A sum of squares for an Ising–XXZ model on an open chain of five sites

Each site has a spin ½ with Pauli matrices X, Y, Z, and a string is a product of these. Enclose the lowest eigenvalue E₀ of
  (a) H = Z₁Z₂ + 3Z₂Z₃ + 3Z₃Z₄ + Z₄Z₅ + X₃X₄ + Y₃Y₄ + X₁X₂ + Y₁Y₂
  (b) H = 3Z₁Z₂ + 3Z₂Z₃ + 3Z₃Z₄ + 3Z₄Z₅ + 2X₃X₄ + 2Y₃Y₄ + X₁X₂ + Y₁Y₂
  (c) H = 2Z₁Z₂ + 2Z₂Z₃ + 2Z₃Z₄ + 2Z₄Z₅ + 3X₄X₅ + 3Y₄Y₅ + 3X₂X₃ + 3Y₂Y₃

Bounds are rounded outwards (lower ones down, upper ones up). Unless stated otherwise, percentages come from the rounded numbers as printed.

(a) Giving each term its own lowest eigenvalue, E₀ ≥ −12. The aim is to write the energy as a constant plus squares A†A, whose means cannot be negative. In A†A, two strings with real coefficients leave a cross term only if they commute, and a relative factor i reverses that. Take
  A₁ = 3 + 3Z₂Z₃ + X₁X₂ + Y₁Y₂ − iZ₂X₃Y₄
    A₁†A₁ = 21 + 18Z₂Z₃ + 6X₁X₂ + 6Y₁Y₂ + 6Y₃Y₄ − 2Z₁Z₂ − 2X₁Y₂X₃Y₄ + 2Y₁X₂X₃Y₄
  A₂ = 3Z₃Z₄ − 5Y₃Y₄ − iY₁X₂Z₃ + iX₁Y₂Z₃ − 3iY₃X₄Z₅
    A₂†A₂ = 45 + 30X₃X₄ − 10Y₁X₂X₃Y₄ + 10X₁Y₂X₃Y₄ + 30Z₄Z₅ − 2Z₁Z₂
Let W = 5A₁†A₁ + A₂†A₂, and compare it with the energy term by term:
operator | coefficient in W | in 30H
Z₁Z₂ | 5·(−2) − 2 = −12 | 30
Z₂Z₃ | 5·18 = 90 | 90
Z₃Z₄ | 0 | 90
Z₄Z₅ | 30 | 30
X₃X₄ | 30 | 30
Y₃Y₄ | 5·6 = 30 | 30
X₁X₂ | 5·6 = 30 | 30
Y₁Y₂ | 5·6 = 30 | 30
X₁Y₂X₃Y₄ | 5·(−2) + 10 = 0 | 0
Y₁X₂X₃Y₄ | 5·2 − 10 = 0 | 0
1 | 5·21 + 45 = 150 | 0
So 30H = W − 150 + 42Z₁Z₂ + 90Z₃Z₄. As ⟨W⟩ ≥ 0 and no string's mean exceeds 1 in size, E₀ ≥ (−150 − 42 − 90)/30 = −47/5 = −9.4.

For an upper bound, take these blocks side by side (unnormalized, with Z = 1 on ↑):
  |↑↓⟩ − 3|↓↑⟩ on sites 1 and 2, with ⟨Z₂⟩ = 4/5, ⟨X₁X₂⟩ = ⟨Y₁Y₂⟩ = −3/5, ⟨Z₁Z₂⟩ = −1
  |↑↓⟩ − 4|↓↑⟩ on sites 3 and 4, with ⟨Z₃⟩ = −15/17, ⟨Z₄⟩ = 15/17, ⟨X₃X₄⟩ = ⟨Y₃Y₄⟩ = −8/17, ⟨Z₃Z₄⟩ = −1
  |↓⟩ on site 5, with ⟨Z₅⟩ = −1
A term's mean is the product of its parts' means in the blocks. This gives ⟨H⟩ = −1 + 3·(4/5)·(−15/17) + 3·(−1) + (15/17)·(−1) − 8/17 − 8/17 − 3/5 − 3/5 = −777/85 ≤ −9.1411.

Hence −9.4 ≤ E₀ ≤ −9.1411, a gap of 2.8% of the trial energy's depth below the spectrum's mean (at 0). Numerically (uncertified) E₀ ≈ −9.3638, so the upper bound has 86% of the slack. Of the unrounded lower bound's slack in the ground state, in shares rounded to add up, the squares in turn hold 91%, 9%, and the leftover terms 0%.

(b) Term by term, E₀ ≥ −18. Take
  A₁ = 7 + 10Z₂Z₃ + 2Z₃Z₄ − 3iY₁X₂Z₃ + 3iX₁Y₂Z₃ + 3iX₃Y₄Z₅
    A₁†A₁ = 180 + 140Z₂Z₃ + 28Z₃Z₄ + 40Z₂Z₄ + 60Y₁Y₂ + 60X₁X₂ − 60Z₂Y₃Y₄Z₅ − 18Z₁Z₂
  A₂ = 9 + 6Z₄Z₅ + 4X₃X₄ + 4Y₃Y₄ − 3iZ₂Y₃X₄
    A₂†A₂ = 158 + 108Z₄Z₅ + 72X₃X₄ + 72Y₃Y₄ + 36Z₂Y₃Y₄Z₅ − 32Z₃Z₄ + 24Z₂Z₃ − 24Z₂Z₄
Let W = 3A₁†A₁ + 5A₂†A₂:
operator | in W | in 180H
Z₁Z₂ | 3·(−18) = −54 | 540
Z₂Z₃ | 3·140 + 5·24 = 540 | 540
Z₃Z₄ | 3·28 + 5·(−32) = −76 | 540
Z₄Z₅ | 5·108 = 540 | 540
X₃X₄ | 5·72 = 360 | 360
Y₃Y₄ | 5·72 = 360 | 360
X₁X₂ | 3·60 = 180 | 180
Y₁Y₂ | 3·60 = 180 | 180
Z₂Z₄ | 3·40 + 5·(−24) = 0 | 0
Z₂Y₃Y₄Z₅ | 3·(−60) + 5·36 = 0 | 0
1 | 3·180 + 5·158 = 1330 | 0
So 180H = W − 1330 + 594Z₁Z₂ + 616Z₃Z₄. Thus E₀ ≥ (−1330 − 594 − 616)/180 = −127/9 ≥ −14.1112.

For an upper bound, take these blocks side by side:
  3|↑↓⟩ − |↓↑⟩ on sites 1 and 2, with ⟨Z₂⟩ = −4/5, ⟨X₁X₂⟩ = ⟨Y₁Y₂⟩ = −3/5, ⟨Z₁Z₂⟩ = −1
  3|↑↓↑⟩ − |↓↑↑⟩ on sites 3, 4 and 5, with ⟨Z₃⟩ = 4/5, ⟨X₃X₄⟩ = ⟨Y₃Y₄⟩ = −3/5, ⟨Z₃Z₄⟩ = −1, ⟨Z₄Z₅⟩ = −4/5
This gives ⟨H⟩ = 3·(−1) + 3·(−4/5)·(4/5) + 3·(−1) + 3·(−4/5) + 2·(−3/5) + 2·(−3/5) − 3/5 − 3/5 = −13.92.

Hence −14.1112 ≤ E₀ ≤ −13.92, a gap of 1.4% of the trial energy's depth below the spectrum's mean (at 0). Numerically E₀ ≈ −14.0565, so the upper bound has 71% of the slack. The squares hold 85%, 15%, and the leftover terms 0%.

(c) Term by term, E₀ ≥ −20. Take
  A₁ = 3 − 3Z₂Z₃ + 6X₂X₃ − 2iZ₁Y₂X₃
    A₁†A₁ = 58 − 18Z₂Z₃ + 36X₂X₃ + 36Y₂Y₃ + 24Z₁Z₂
  A₂ = 2 + 6Z₃Z₄ + 3iZ₃Y₄X₅ − 3iZ₃X₄Y₅
    A₂†A₂ = 58 + 24Z₃Z₄ + 36X₄X₅ + 36Y₄Y₅ − 18Z₄Z₅
Let W = A₁†A₁ + A₂†A₂:
operator | in W | in 12H
Z₁Z₂ | 24 | 24
Z₂Z₃ | −18 | 24
Z₃Z₄ | 24 | 24
Z₄Z₅ | −18 | 24
X₄X₅ | 36 | 36
Y₄Y₅ | 36 | 36
X₂X₃ | 36 | 36
Y₂Y₃ | 36 | 36
1 | 58 + 58 = 116 | 0
So 12H = W − 116 + 42Z₂Z₃ + 42Z₄Z₅. Thus E₀ ≥ (−116 − 42 − 42)/12 = −50/3 ≥ −16.6667.

For an upper bound, start from the uniform mixture with X₂X₃ = Y₂Y₃ = X₄X₅ = Y₄Y₅ = −1. With c = cos θ and s = sin θ, U = exp(iθG/2) has U†PU = cP + i·sPG if P anticommutes with G. Apply U in turn for
  G = Z₁X₂Y₃, c₁ = 24/25, s₁ = −7/25
  G = Z₃X₄Y₅, c₂ = 40/41, s₂ = −9/41
Only products of the fixed strings have nonzero means in the starting state, so ⟨Z₁Z₂⟩ = s₁ = −7/25, ⟨Z₂Z₃⟩ = ⟨Z₄Z₅⟩ = −1, ⟨Z₃Z₄⟩ = s₂ = −9/41, ⟨X₄X₅⟩ = ⟨Y₄Y₅⟩ = −c₂ = −40/41, ⟨X₂X₃⟩ = ⟨Y₂Y₃⟩ = −c₁c₂ = −192/205. This gives ⟨H⟩ = 2·(−7/25) + 2·(−1) + 2·(−9/41) + 2·(−1) + 3·(−40/41) + 3·(−40/41) + 3·(−192/205) + 3·(−192/205) ≤ −16.4721.

Hence −16.6667 ≤ E₀ ≤ −16.4721, a gap of 1.2% of the trial energy's depth below the spectrum's mean (at 0). Numerically E₀ ≈ −16.5026, so the lower bound has 84% of the slack. The squares hold 50%, 50%, and the leftover terms 0%.